Delsarte–Yudin and Cohn–Woo three-point bounds for 8 axes on ℝP² with the long-range repulsion −r^(3/2)

N = 8 undirected axes in ℝ³ act as classical particles. Two at an angle θ have the distance r = sin θ. The energy E sums −r^(3/2) over all 28 pairs, and E₀ is its minimum.

Bounds are rounded outwards (lower ones down, upper ones up). The percentages that pairs and triples leave or close come from the printed bounds.

With t = cos²θ, a pair has f(t) = −(1 − t)^(3/4). The zonal polynomials of ℝP² are P₁ = (3t − 1)/2, P₂ = (35t² − 30t + 3)/8, P₃ = (231t³ − 315t² + 105t − 5)/16, P₄ = (6435t⁴ − 12012t³ + 6930t² − 1260t + 35)/128, … By the addition theorem, each structure factor S_k = 1 + (1/4) Σ_pairs P_k(t) is a sum of squares. For h = Σ c_k P_k,
E = 32 c₀ − 4 h(1) + Σ_pairs (f − h) + 4 Σ_(k≥1) c_k S_k,
so E₀ ≥ 32 c₀ − 4 h(1) if h ≤ f and c₁, c₂, … ≥ 0.

Where should h touch f? The uniform moments are ⟨t^j⟩ = 1/3, 1/5, 1/7, … If S₁ to S_m vanished, a particle's 7 partners would have Σ t^j = 8⟨t^j⟩ − 1 = 5/3, 3/5, 1/7, … up to j = m. Rule m, the Gauss or Radau quadrature for these sums, puts w partners at each root t of a polynomial. As f's derivatives are nonnegative, its Hermite interpolant there is an h ≤ f. Each has c_k ≥ 0, and proves E₀ ≥ 4 Σ w f. The last column is the rule's own 1 + Σ w P_(m+1)(t), which no real configuration can make negative. All entries are calculated from the unrounded t and w.
m | polynomial | t (w) | f(t) | lower bound | S_(m+1)
1 | 21t − 5 | 5/21 (7) | −0.8155 | −22.835 | −0.89
2 | t(25t − 9) | 0 (2.37), 9/25 (4.63) | −1.000, −0.7155 | −22.7323 | 1.1
At m = 3, 35t² − 3 has a root outside (0, 1). Rule 2 has S₄ = 2.6, S₅ = −0.71, S₆ = 1.3, S₇ = 1.6, S₈ = 1.1. Imposing S_k ≥ 0 up to k = 14 gives −22.7305.

For an explicit h of degree 2, round the nodes to 0, 0.4, 0.4 (doubled where h is tangent). Calculated unrounded and shown to 5 decimals, f's divided differences are
order 0: −1, −0.68173, −0.68173
order 1: 0.79567, 0.85216
order 2: 0.14123
h = −1 + 0.79567t + 0.14123t(t − 0.4)
= −1 + 0.73918t + 0.14123t²
= −0.72536 + 0.57349 P₁ + 0.03228 P₂.
Here f − h = t(t − 0.4)² f⁽³⁾(ξ)/6 ≥ 0, h(1) = −0.11959 and E₀ ≥ −22.734.

Could real particles follow rule 2? Call its shells A, B. The polynomials ℓ_a = Σ ℓ_ak P_k that are 1 on shell a and 0 on the others are 0.0741 − 1.8519 P₁, 0.9259 + 1.8519 P₁. Sums of their products would be uniform averages, so a pair in shell c, at t, would carry 8 Σ ℓ_ak ℓ_bk P_k(t)/n_k − ℓ_a(1)δ_bc − ℓ_b(1)δ_ac triangles with the other sides a and b, where n_k = 1, 5 counts harmonics. The table uses the unrounded t and ℓ.
ab on c | Gram determinant (best signs) | count
AA on A | 1 | 0.856
AB on A | 0.64 | 0.514
BB on A | 0.28 | 4.115
AA on B | 0.64 | 0.263
AB on B | 0.28 | 2.107
BB on B | 0.352 | 1.523
The counts aren't all integers.

For three distinct particles x, y, z let u = x·y, v = x·z, p = y·z − uv and q = (1 − u²)(1 − v²). The zonal polynomials of the azimuths about x become Q₀ = 1, Q₁ = p, Q₂ = 2p² − q, Q₃ = 4p³ − 3pq, Q₄ = 8p⁴ − 8p²q + q², Q₅ = 16p⁵ − 20p³q + 5pq², … Averaged over triples, for i, j of the parity of k, M_k[i, j] = 6⟨u^i v^j Q_k⟩ + ⟨u^(i+j) (1 − u²)^k⟩ is positive semidefinite, by the same addition theorem, and the Gram determinant requires q ≥ p². A semidefinite program adds this up to total degree D, and interval arithmetic verifies its bound.
D | moments | nearest shells t (w) with w > 0.06, uncertified | lower bound | seconds
8 | 14 | 0 (0.2), 0.02 (2.4), 0.37 (4.3) | no gain | 0.2
12 | 33 | 0.01 (1.6), 0.11 (1.5), 0.38 (3.6), 0.52 (0.3) | −22.7274 | 0.3
16 | 63 | 2×10⁻⁵ (0.9), 0.06 (1.8), 0.23 (1.3), 0.4 (2.7), 0.52 (0.3) | −22.72525 | 0.8
20 | 107 | 0.002 (1.2), 0.09 (1.9), 0.22 (0.5), 0.38 (2.9), 0.49 (0.5) | −22.72481 | 3.2
24 | 168 | 0.003 (1), 0.06 (1.5), 0.17 (0.9), 0.36 (2.4), 0.47 (1.2) | −22.72471 | 24
At D = 20 and 24 the partners aren't all resolved into sharp shells. Each t is a group's mean, and the rms spread about the means is 0.02 and 0.02.

The best of 1000 numerical descents has, numerically, the point group C2h, 5 kinds of site (2 + 2 + 2 + 1 + 1) and the Delaunay coordinations 4 (×1), 5 (×4), 6 (×3), with t from 0.005 to 0.503. Its verified energy gives −22.72471 ≤ E₀ ≤ −22.71629. Random positions average −20.129, so the correlation energy (the amount that the upper bound saves) is 2.587. Pairs alone leave 0.55% of the correlation energy. Triples close 0% of that at D = 8, 21.8% at D = 12, 36.9% at D = 16, 40.0% at D = 20 and 40.7% at D = 24, leaving 0.33%.

At D = 16 the gain over pairs (uncertified) falls to under 1% without M₁, 10% without M₂, 5% without M₃, 78% without M₄ and 47% without M₅. It stays above 95% without any one of q ≥ p² and M₀. These tests don't cover the other constraints. At D = 24, S₁ to S₆ are 0, 0.011, 1.3, 1.7, 0.59, 0.56 in the relaxed optimum (where 0 means under 10⁻⁴) and 0.00015, 0.064, 1.3, 1.6, 0.79, 0.55 in the trial. On the trial, the certificate's slack comes from M₄ (37%), M₅ (22%), M₃ (19%), M₂ (11%), penalized triangles (7%) and smaller terms (4%). No pair's slack can exceed the gap, so interval bounds on it show that a ground state has every r ≥ 0.13.